23 free fermions in a polyomino of 13 squares

· · A · ·
B C D E F
G H I J ·
K L M · ·

A to M are unit squares. Spinless fermions fill the lowest 23 levels λₙ of the continuum −∇² in their union, which has hard walls. Bound each level and the total energy. Which level is sin πx sin πy?

Bounds are rounded outwards (lower ones down, upper ones up). Gaps and percentages come from the printed bounds.

With area 13, the Li–Yau bound on the sum is 2π×23²/13 ≥ 255.6. Cutting the region into rectangles, and freeing each side that isn't entirely wall, lowers every level. A rectangle's levels are π² times the sum of (half-waves/length)² along x and y:

piece | size | hard on | levels/π²
A | 1×1 | left, right, top | 1 + (1/2)² = 5/4; too high: 1 + (3/2)² = 13/4
BCDGHIKLM | 3×3 | left, bottom | (1/6)² + (1/6)² = 1/18; (1/6)² + (1/2)² = 5/18; (1/2)² + (1/6)² = 5/18; (1/2)² + (1/2)² = 1/2; (1/6)² + (5/6)² = 13/18; (5/6)² + (1/6)² = 13/18; (1/2)² + (5/6)² = 17/18; (5/6)² + (1/2)² = 17/18; (1/6)² + (7/6)² = 25/18; (5/6)² + (5/6)² = 25/18; (7/6)² + (1/6)² = 25/18; (1/2)² + (7/6)² = 29/18; (7/6)² + (1/2)² = 29/18; (5/6)² + (7/6)² = 37/18; (7/6)² + (5/6)² = 37/18; (1/6)² + (3/2)² = 41/18; (3/2)² + (1/6)² = 41/18; too high: (1/2)² + (3/2)² = 5/2
EF | 2×1 | right, top | (1/4)² + (1/2)² = 5/16; (3/4)² + (1/2)² = 13/16; (5/4)² + (1/2)² = 29/16; (1/4)² + (3/2)² = 37/16; too high: (3/4)² + (3/2)² = 45/16
J | 1×1 | right, bottom | (1/2)² + (1/2)² = 1/2; too high: (1/2)² + (3/2)² = 5/2

Hard partitions raise every level:

piece | size | levels/π²
A, F | 1×1 | 1 + 1 = 2; too high: 1 + 2² = 5
BCDGHIKLM | 3×3 | (1/3)² + (1/3)² = 2/9; (1/3)² + (2/3)² = 5/9; (2/3)² + (1/3)² = 5/9; (2/3)² + (2/3)² = 8/9; (1/3)² + 1 = 10/9; 1 + (1/3)² = 10/9; (2/3)² + 1 = 13/9; 1 + (2/3)² = 13/9; (1/3)² + (4/3)² = 17/9; (4/3)² + (1/3)² = 17/9; 1 + 1 = 2; (2/3)² + (4/3)² = 20/9; (4/3)² + (2/3)² = 20/9; 1 + (4/3)² = 25/9; (4/3)² + 1 = 25/9; (1/3)² + (5/3)² = 26/9; (5/3)² + (1/3)² = 26/9; (2/3)² + (5/3)² = 29/9; (5/3)² + (2/3)² = 29/9; too high: (4/3)² + (4/3)² = 32/9
EJ | 1×2 | 1 + (1/2)² = 5/4; 1 + 1 = 2; too high: 1 + (3/2)² = 13/4

Crouzeix–Raviart levels μₙ on triangles of diameter at most h give 1/λₙ ≤ 1/μₙ + (0.1893h)² (Liu). This proves λ₂₇ ≥ 32.8, which lets the Lehmann–Goerisch method turn 26 piecewise polynomial Ritz functions into lower bounds. Level by level, there are four lower bounds and two upper ones:

n | ≥ cut | ≥ enclosing 5×4 box | ≥ Liu | ≥ Lehmann | ≤ Ritz | ≤ partitioned
1 | 0.54 | 1.01 | 1.87 | 1.88228 | 1.88229 | 2.20
2 | 2.74 | 2.19 | 3.83 | 3.84913 | 3.84915 | 5.49
3 | 2.74 | 2.86 | 5.30 | 5.32700 | 5.32701 | 5.49
4 | 3.08 | 4.04 | 6.51 | 6.54673 | 6.54674 | 8.78
5 | 4.93 | 4.16 | 8.08 | 8.13932 | 8.13935 | 10.97
6 | 4.93 | 5.94 | 9.79 | 9.85830 | 9.85833 | 10.97
7 | 7.12 | 6.02 | 10.22 | 10.29457 | 10.29460 | 12.34
8 | 7.12 | 6.93 | 11.68 | 11.75541 | 11.75543 | 14.26
9 | 8.01 | 7.13 | 12.81 | 12.89151 | 12.89153 | 14.26
10 | 9.32 | 8.78 | 13.96 | 14.06234 | 14.06237 | 18.65
11 | 9.32 | 9.10 | 14.82 | 14.92856 | 14.92859 | 18.65
12 | 12.33 | 10.26 | 15.91 | 16.02427 | 16.02431 | 19.74
13 | 13.70 | 10.48 | 17.19 | 17.34434 | 17.34437 | 19.74
14 | 13.70 | 11.44 | 18.44 | 18.60409 | 18.60411 | 19.74
15 | 13.70 | 11.86 | 19.60 | 19.73920 | 19.73921 | 19.74
16 | 15.90 | 12.33 | 20.32 | 20.51241 | 20.51248 | 21.94
17 | 15.90 | 13.42 | 20.97 | 21.15664 | 21.15669 | 21.94
18 | 17.88 | 14.82 | 23.53 | 23.81938 | 23.81954 | 27.42
19 | 20.28 | 15.42 | 24.03 | 24.29207 | 24.29226 | 27.42
20 | 20.28 | 15.81 | 24.62 | 24.86719 | 24.86744 | 28.52
21 | 22.48 | 16.18 | 27.15 | 27.52513 | 27.52551 | 28.52
22 | 22.48 | 16.67 | 27.53 | 27.82233 | 27.82305 | 31.81
23 | 22.82 | 17.00 | 28.27 | 28.63387 | 28.63465 | 31.81

Below, bracketing sums the cut and partitioned columns, and the finer Liu row and the last row sum theirs. The other rows are separate runs. Rows with a polynomial degree use Lehmann–Goerisch and Ritz, on meshes that are plain or graded towards the re-entrant corners. Liu's totals are compared with the last upper bound.

method | size | total ≥ | total ≤ | gap/upper | time
bracketing | 4 and 4 pieces | 271 | 421 | 36% | –
Liu, h = 0.35 | 588 edges | 325.7 | – | 12% | 0.1 s
Liu, h = 0.088 | 9840 edges | 366.4 | – | 0.94% | 2.6 s
degree 2 | 173 functions | no bound, as Ritz value 26 is 33.94 | 385.6 | – | 20 ms
degree 3 | 415 functions | 365.1 | 370.9 | 1.6% | 90 ms
degree 3, graded | 823 functions | 367.9 | 370.4 | 0.67% | 0.2 s
degree 5, graded | 3531 functions | 369.8760 | 369.8791 | 0.00084% | 0.6 s

The function sin πx sin πy vanishes on every grid line, so 2π² = 19.739… is an exact level. Only the enclosure of λ₁₅ contains it, so it is that level, and simple. It has 13 nodal domains, where Courant's theorem allows 15.